Charge transfer with seven strictly correlated electrons on 7 sites of a simple cubic lattice

A finite lattice model has seven electrons, at most two per site. The sites are A (0,0,0), B (1,0,0), C (2,0,0), D (4,0,0), E (5,0,0), F (4,0,1), G (5,0,1). The softened Coulomb pair energy 200/√(r² + 2) is rounded to w = 115, 100, 82, 76, 60, 58, 47, 46, 38, 38 at squared distances r² = 1, 2, 4, 5, 9, 10, 16, 17, 25, 26. A pair on one site has w = 141. For 0 ≤ x ≤ 1 the mean occupations are ρ = A x, B 0.7, C 1.65, D 1.85 − x, E 0.7, F 1.65 − x, G 0.45 + x. A plan is a mixture of configurations (lists of occupied sites) with these means, and V(x) is the least mean repulsion of any plan.

The pair energies are
    A   B   C   D   E   F   G
A 141 115  82  47  38  46  38
B     141 115  60  47  58  46
C         141  82  60  76  58
D             141 115 115 100
E                 141 100 115
F                     141 115
G                         141

Lower bounds. For a potential u on the sites, let c be the least of repulsion minus summed u over the 393 configurations. Averaging over a plan gives V(x) ≥ c + Σ u_i ρ_i(x), a line of slope u_A + u_G − u_D − u_F. Each u below is optimal at the stated x, and a configuration that attains c is in brackets.
1. At x = 0, u = (0, 112, 231, 309, 223, 296, 219) has c = 1765 − 1595 = 170 (ACCDDFG) and Σuρ = 1774.25 − 386x, so V ≥ 1944.25 − 386x.
2. At x = 1, u = (0, 101, 159, 146, 107, 147, 129) has c = 1662 − 823 = 839 (ABCCDGG) and Σuρ = 978.65 − 164x, so V ≥ 1817.65 − 164x.
3. Lines 1 and 2 cross at x ≈ 0.57, where u = (0, 108, 175, 243, 167, 248, 188) has c = 1686 − 1196 = 490 (ACCDEFG) and Σuρ = 1424.6 − 303x, so V ≥ 1914.6 − 303x.
4. Lines 1 and 3 cross at x ≈ 0.36, where u = (0, 108, 178, 259, 180, 248, 178) has c = 1765 − 1300 = 465 (ACCDDFG) and Σuρ = 1463.75 − 329x, so V ≥ 1928.75 − 329x.
5. Lines 2 and 3 cross at x ≈ 0.70, where u = (0, 105, 167, 158, 84, 152, 106) has c = 1707 − 855 = 852 (ABCCDFG) and Σuρ = 998.65 − 204x, so V ≥ 1850.65 − 204x.
6. Lines 1 and 4 cross at x ≈ 0.27, where u = (0, 109, 222, 303, 223, 291, 220) has c = 1765 − 1561 = 204 (ACCDDFG) and Σuρ = 1738.4 − 374x, so V ≥ 1942.4 − 374x.
7. Lines 3 and 4 cross at x ≈ 0.54, where u = (0, 108, 175, 256, 180, 248, 178) has c = 1756 − 1282 = 474 (ACCDEFF) and Σuρ = 1453.25 − 326x, so V ≥ 1927.25 − 326x.
8. Lines 3 and 5 cross at x ≈ 0.65, where u = (0, 107, 171, 239, 165, 244, 187) has c = 1686 − 1177 = 509 (ACCDEFG) and Σuρ = 1401.45 − 296x, so V ≥ 1910.45 − 296x.
9. Lines 2 and 5 cross at x ≈ 0.83, where u = (0, 101, 159, 150, 80, 147, 102) has c = 1707 − 818 = 889 (ABCCDFG) and Σuρ = 955 − 195x, so V ≥ 1844 − 195x.
10. Lines 1 and 6 cross at x ≈ 0.15, where u = (0, 112, 228, 306, 223, 294, 220) has c = 1765 − 1582 = 183 (ACCDDFG) and Σuρ = 1760.9 − 380x, so V ≥ 1943.9 − 380x.
11. Lines 4 and 6 cross at x ≈ 0.30, where u = (0, 109, 180, 261, 181, 249, 178) has c = 1765 − 1309 = 456 (ACCDDFG) and Σuρ = 1473.8 − 332x, so V ≥ 1929.8 − 332x.
12. Lines 3 and 8 cross at x ≈ 0.59, where u = (0, 108, 173, 241, 167, 246, 188) has c = 1686 − 1188 = 498 (ACCDEFG) and Σuρ = 1414.3 − 299x, so V ≥ 1912.3 − 299x.
13. Lines 5 and 9 cross at x ≈ 0.74, where u = (0, 104, 165, 156, 83, 150, 105) has c = 1707 − 845 = 862 (ABCCDFG) and Σuρ = 986.5 − 201x, so V ≥ 1848.5 − 201x.
14. Lines 1 and 10 cross at x ≈ 0.06, where u = (0, 112, 230, 308, 223, 296, 220) has c = 1765 − 1592 = 173 (ACCDDFG) and Σuρ = 1771.2 − 384x, so V ≥ 1944.2 − 384x.

Upper bounds. At both ends, and wherever the highest line changes, a plan attains it:
x = 0: 0.35 BCDDEFF + 0.2 BCCDDFG + 0.15 BCCDEFF + 0.15 CCDDEFG + 0.1 CCDDFFG + 0.05 CCDDEFF costs 0.35·1946 + 0.2·1877 + 0.15·1868 + 0.15·1988 + 0.1·2061 + 0.05·2065 = 1944.25.
Lines 1 and 14, x = 0.05/2 = 0.025: 0.35 BCDDEFF + 0.2 BCCDDFG + 0.175 CCDDEFG + 0.15 BCCDEFF + 0.1 CCDDFFG + 0.025 ACCDEFF costs 0.35·1946 + 0.2·1877 + 0.175·1988 + 0.15·1868 + 0.1·2061 + 0.025·1756 = 1934.6.
Lines 14 and 10, x = 0.3/4 = 0.075: 0.25 BCDDEFF + 0.225 CCDDEFG + 0.2 BCCDDFG + 0.15 BCCDEFF + 0.1 BCDDFFG + 0.075 ACCDEFF costs 0.25·1946 + 0.225·1988 + 0.2·1877 + 0.15·1868 + 0.1·1943 + 0.075·1756 = 1915.4.
Lines 10 and 6, x = 1.5/6 = 0.25: 0.35 BCCDEFG + 0.25 BCDDEFF + 0.2 ACCDDFG + 0.1 BCDDFFG + 0.05 ACCDEFF + 0.05 CCDDEFG costs 0.35·1794 + 0.25·1946 + 0.2·1765 + 0.1·1943 + 0.05·1756 + 0.05·1988 = 1848.9.
Lines 6 and 11, x = 12.6/42 = 0.3: 0.35 BCCDEFG + 0.2 ACCDDFG + 0.15 BCDDEFF + 0.1 ACCDEFF + 0.1 BCDDEFG + 0.1 BCDDFFG costs 0.35·1794 + 0.2·1765 + 0.15·1946 + 0.1·1756 + 0.1·1875 + 0.1·1943 = 1830.2.
Lines 11 and 4, x = 1.05/3 = 0.35: 0.3 BCCDEFG + 0.2 ACCDEFF + 0.2 BCDDEFG + 0.15 ACCDDFG + 0.1 BCDDFFG + 0.05 BBCDDFG costs 0.3·1794 + 0.2·1756 + 0.2·1875 + 0.15·1765 + 0.1·1943 + 0.05·1803 = 1813.6.
Lines 4 and 7, x = 1.5/3 = 0.5: 0.45 ACCDEFG + 0.2 BBCDDFG + 0.15 BCCDEFG + 0.1 BCDDFFG + 0.05 ACCDEFF + 0.05 BCDDEFG costs 0.45·1686 + 0.2·1803 + 0.15·1794 + 0.1·1943 + 0.05·1756 + 0.05·1875 = 1764.25.
Lines 7 and 3, x = 12.65/23 = 0.55: 0.55 ACCDEFG + 0.25 BBCDDFG + 0.1 BCCDEFG + 0.05 BCDDFFG + 0.05 BCDEFFG costs 0.55·1686 + 0.25·1803 + 0.1·1794 + 0.05·1943 + 0.05·1867 = 1747.95.
Lines 3 and 12, x = 2.3/4 = 0.575: 0.575 ACCDEFG + 0.25 BBCDDFG + 0.075 BCCDEFG + 0.05 BCDEFFG + 0.025 BBCDFFG + 0.025 BCDDFGG costs 0.575·1686 + 0.25·1803 + 0.075·1794 + 0.05·1867 + 0.025·1808 + 0.025·1883 = 1740.375.
Lines 12 and 8, x = 1.85/3 = 37/60: 37/60 ACCDEFG + 0.2 BBCDDFG + 1/12 BBCDEFG + 1/30 BBCDFFG + 1/30 BCCDFGG + 1/30 BCDDFGG costs (37/60)·1686 + 0.2·1803 + (1/12)·1729 + (1/30)·1808 + (1/30)·1815 + (1/30)·1883 = 20735/12.
Lines 8 and 5, x = 59.8/92 = 0.65: 0.65 ACCDEFG + 0.2 BBCDDFG + 0.1 BBCDFGG + 0.05 BBCDEFG costs 0.65·1686 + 0.2·1803 + 0.1·1751 + 0.05·1729 = 1718.05.
Lines 5 and 13, x = 2.15/3 = 43/60: 7/12 ACCDEFG + 7/60 BBCDEFG + 0.1 BBCDFGG + 1/15 ABCCDFG + 1/15 ABCDDFG + 1/15 BBCDDGG costs (7/12)·1686 + (7/60)·1729 + 0.1·1751 + (1/15)·1707 + (1/15)·1698 + (1/15)·1757 = 1704.45.
Lines 13 and 9, x = 4.5/6 = 0.75: 0.55 ACCDEFG + 0.15 BBCDEFG + 0.1 ABCCDGG + 0.1 ABCDDFG + 0.1 BBCDFGG costs 0.55·1686 + 0.15·1729 + 0.1·1662 + 0.1·1698 + 0.1·1751 = 1697.75.
Lines 9 and 2, x = 26.35/31 = 0.85: 0.45 ACCDEFG + 0.2 ABCCDGG + 0.2 ABCDEFG + 0.1 BBCDFGG + 0.05 BBCDEFG costs 0.45·1686 + 0.2·1662 + 0.2·1628 + 0.1·1751 + 0.05·1729 = 1678.25.
x = 1: 0.35 ABCDEFG + 0.2 ABCCDGG + 0.15 ABCCEFG + 0.15 ACCDEGG + 0.1 ACCDFGG + 0.05 ACCDEFG costs 0.35·1628 + 0.2·1662 + 0.15·1641 + 0.15·1668 + 0.1·1708 + 0.05·1686 = 1653.65.
Mixing neighbouring plans attains it in between, so V is exact throughout. Its greatest sag below its end-to-end chord is 37.31, and relative to that the largest gap was 47% with 2 lines, 14% with 3 or 4, 3.8% with 5, 2.1% with 6 to 8, 1.5% with 9, 0.38% with 10, 0.19% with 11 and 0.18% with 12 or 13.

At a kink two potentials are optimal, so their difference stops a combination of counts n from fluctuating:
x | slope | in every optimal plan
0.025 | −386 → −384 | n(G) − n(CD) = −3
0.075 | −384 → −380 | n(CDF) = 5
0.25 | −380 → −374 | n(AEG) − n(C) = 0
0.3 | −374 → −332 | n(AB) = 1
0.35 | −332 → −329 | n(AG) − n(CD) = −2
0.5 | −329 → −326 | n(CD) = 3
0.55 | −326 → −303 | 10n(G) − 13n(DE) = −16
0.575 | −303 → −299 | n(CDF) = 4
37/60 | −299 → −296 | 2n(A) + n(BG) = 3
0.65 | −296 → −204 | 81n(A) + 79n(B) + 77n(C) − 11n(F) = 224, and also n(F) = 1
43/60 | −204 → −201 | 2n(A) + n(BEG) = 4
0.75 | −201 → −195 | n(A) − n(CD) = −2
0.85 | −195 → −164 | 27n(EG) − 4n(D) = 50
For any bias b between −296 and −204, V(x) − bx is least at x = 0.65.